Stability against breakup of charges (−1, +1, +2, −1, −1) of masses (10, 2, 1.5, 1, 1)

Five point charges move in continuous three-dimensional space, with H = Σ pᵢ²/2mᵢ + Σᵢ<ⱼ qᵢqⱼ/rᵢⱼ and ħ = 1. Particles 1 to 5 have charges −1, +1, +2, −1, −1 and masses 10, 2, 1.5, 1, 1. E is the bottom of the spectrum, at zero total momentum, with identical particles symmetric in space. Labels such as 12 name groups of particles. Is there a bound state, and by how much?

All bounds are rounded outwards (lower ones down, upper ones up), with T and the required −V rounded up. Percentages come from the printed numbers and, except the first trial function's, are rounded down.

By the HVZ theorem the continuum starts at the lowest breakup into two fragments. A trial energy proves binding only against lower bounds on those. A fragment with no attraction counts as 0, and a pair with attraction −g/r and ν = 1/mᵢ + 1/mⱼ has −g²/(2ν). Triples are bounded below by a verified local energy (Barta) or by their pairs, and quadruples by a splitting into triples. Upper bounds come from Gaussians or from their own breakups. Rounded outwards:
12: g = 1, ν = 0.6, energy [−0.8334, −0.8333]
13: g = 2, ν = 23/30, energy [−2.6087, −2.6086]
24, 25: g = 1, ν = 1.5, energy [−0.3334, −0.3333]
34, 35: g = 2, ν = 5/3, energy −1.2
123: [−2.6133, −2.6086], not shown to be below its pair 13
124, 125: [−0.8348, −0.8333], not shown to be below its pair 12
134, 135: [−3.0574, −3.0513], at least 16% below its pair 13
234, 235: [−1.2020, −1.2000], not shown to be below its pair 34
245: [−0.3505, −0.3483], at least 4.4% below its pair 24
345: [−1.7514, −1.7482], at least 45% below its pair 34
1234, 1235: [−3.1568, −3.0513]
1245: [−0.8365, −0.8333]
1345: [−3.1589, −3.0764]
2345: [−1.8218, −1.7482]

The breakups, up to symmetry, are:
fragments | their charges | energy
134 + 25 | 0, 0 | [−3.3908, −3.3846]
1345 + 2 | −1, +1 | [−3.1589, −3.0764]
1234 + 5 | +1, −1 | [−3.1568, −3.0513]
245 + 13 | −1, +1 | [−2.9592, −2.9569]
123 + 45 | +2, −2 | [−2.6133, −2.6086]
345 + 12 | 0, 0 | [−2.5848, −2.5815]
124 + 35 | −1, +1 | [−2.0348, −2.0333]
2345 + 1 | +1, −1 | [−1.8218, −1.7482]
234 + 15 | +2, −2 | [−1.2020, −1.2000]
1245 + 3 | −2, +2 | [−0.8365, −0.8333]
145 + 23 | −3, +3 | 0
The lowest is 134 + 25.

A first trial function is exp(−Σ aᵢⱼrᵢⱼ²), with a₁₂ = 0.020, a₁₃ = 1.9, a₂₄ = a₂₅ = 0.058, a₃₄ = a₃₅ = 0.048 and the rest zero. Its kinetic energy is (3/2)Σaν ≈ (3/2)(0.020 × 0.6 + 1.9 × 23/30 + 2 × 0.058 × 1.5 + 2 × 0.048 × 5/3) ≈ 2.70. Each ⟨1/r⟩ is √(8/(πΩ)), where Ω is the pair's resistance in a network of conductances aᵢⱼ: Ω₁₂ = 14.06, Ω₁₃ = 0.5223, Ω₁₄ = Ω₁₅ = 13.94, Ω₂₃ = 13.83, Ω₂₄ = Ω₂₅ = 12.27, Ω₃₄ = Ω₃₅ = 13.57, Ω₄₅ = 18.87. The potential energy is −0.4256 − 2 × 2.208 + 2 × 0.4274 + 2 × 0.4291 − 2 × 0.4556 − 4 × 0.4332 + 0.3674 ≈ −5.41. The total, about −2.71, is 20% short of −3.3908.

Sums of such Gaussians, symmetrized and with every aᵢⱼ locally optimized as a random search adds terms, under a growing cap on their widths, give in ball arithmetic the upper bounds U. Margins are relative, and rounded down.
Gaussians | U | margin below −3.3908 | below −3.3846 (no proof) | seconds
1 | −2.85 | −16.0% | −15.8% | 0.03
4 | −3.29 | −2.98% | −2.80% | 0.1
12 | −3.39 | −0.0236% | 0.159% | 0.6
35 | −3.4283 | 1.10% | 1.29% | 1.9
100 | −3.4370 | 1.36% | 1.54% | 5.6
300 | −3.4386 | 1.40% | 1.59% | 29

U first passes −3.3908 with 35 Gaussians. The system is bound, by at least 0.0478. A separate splitting of H into triples gives E ≥ −3.978, so the binding energy is at most 0.594.

In the last trial state (⟨1/r⟩ is rounded so as to raise the energy, and ⟨r⟩ is uncertified):
pairs | qᵢqⱼ | ⟨1/r⟩ | ⟨r⟩ | ⟨r⟩ of the pair alone
12 | −1 | 0.46777 | 2.85 | 0.900
13 | −2 | 2.5561 | 0.592 | 0.575
14, 15 | +1 | 0.63602 | 2.31 | –
23 | +2 | 0.43781 | 2.91 | –
24, 25 | −1 | 0.55565 | 2.69 | 2.25
34, 35 | −2 | 0.68202 | 2.31 | 1.25
45 | +1 | 0.39470 | 3.31 | –
Its potential energy is thus V ≤ −6.8769, and its kinetic energy is found to be T ≤ 3.4605/m₁ + 0.27649/m₂ + 3.4441/m₃ + 0.32915/m₄ + 0.32915/m₅. For other masses the same state, best dilated, gives E ≤ −V²/(4T). That proves binding if it's below each breakup whose fragments don't have opposite charges, since a 1/r tail binds any that do. For a fragment of three or more, lighter particles keep the lower bound, and ones f times as heavy at worst multiply it by f. For example:
change | T | E ≤ | those breakups ≥ | verdict
m₁ × 0.8 | 3.5252 | −3.353 | −3.391 (134 + 25) | undecided
m₁ × 1.25 | 3.3695 | −3.508 | −4.156 (134 + 25) | undecided
m₂ × 0.8 | 3.4733 | −3.403 | −3.366 (134 + 25) | bound
m₂ × 1.25 | 3.4111 | −3.466 | −3.415 (134 + 25) | bound
m₃ × 0.8 | 4.0127 | −2.946 | −3.391 (134 + 25) | undecided
m₃ × 1.25 | 2.9795 | −3.968 | −4.156 (134 + 25) | undecided
m₄ × 0.8 | 3.5210 | −3.357 | −3.391 (134 + 25) | undecided
m₄ × 1.25 | 3.3729 | −3.505 | −4.156 (134 + 25) | undecided
m₄ and m₅ × 0.8 | 3.6033 | −3.281 | −3.344 (134 + 25) | undecided
m₄ and m₅ × 1.25 | 3.3071 | −3.575 | −4.207 (134 + 25) | undecided
At the original masses it's enough that −V ≥ 6.8294 > √(4 × 3.4387 × 3.3908). The repulsions add up to at most 2.543 and can only raise thresholds, so they could all be 1.8% stronger.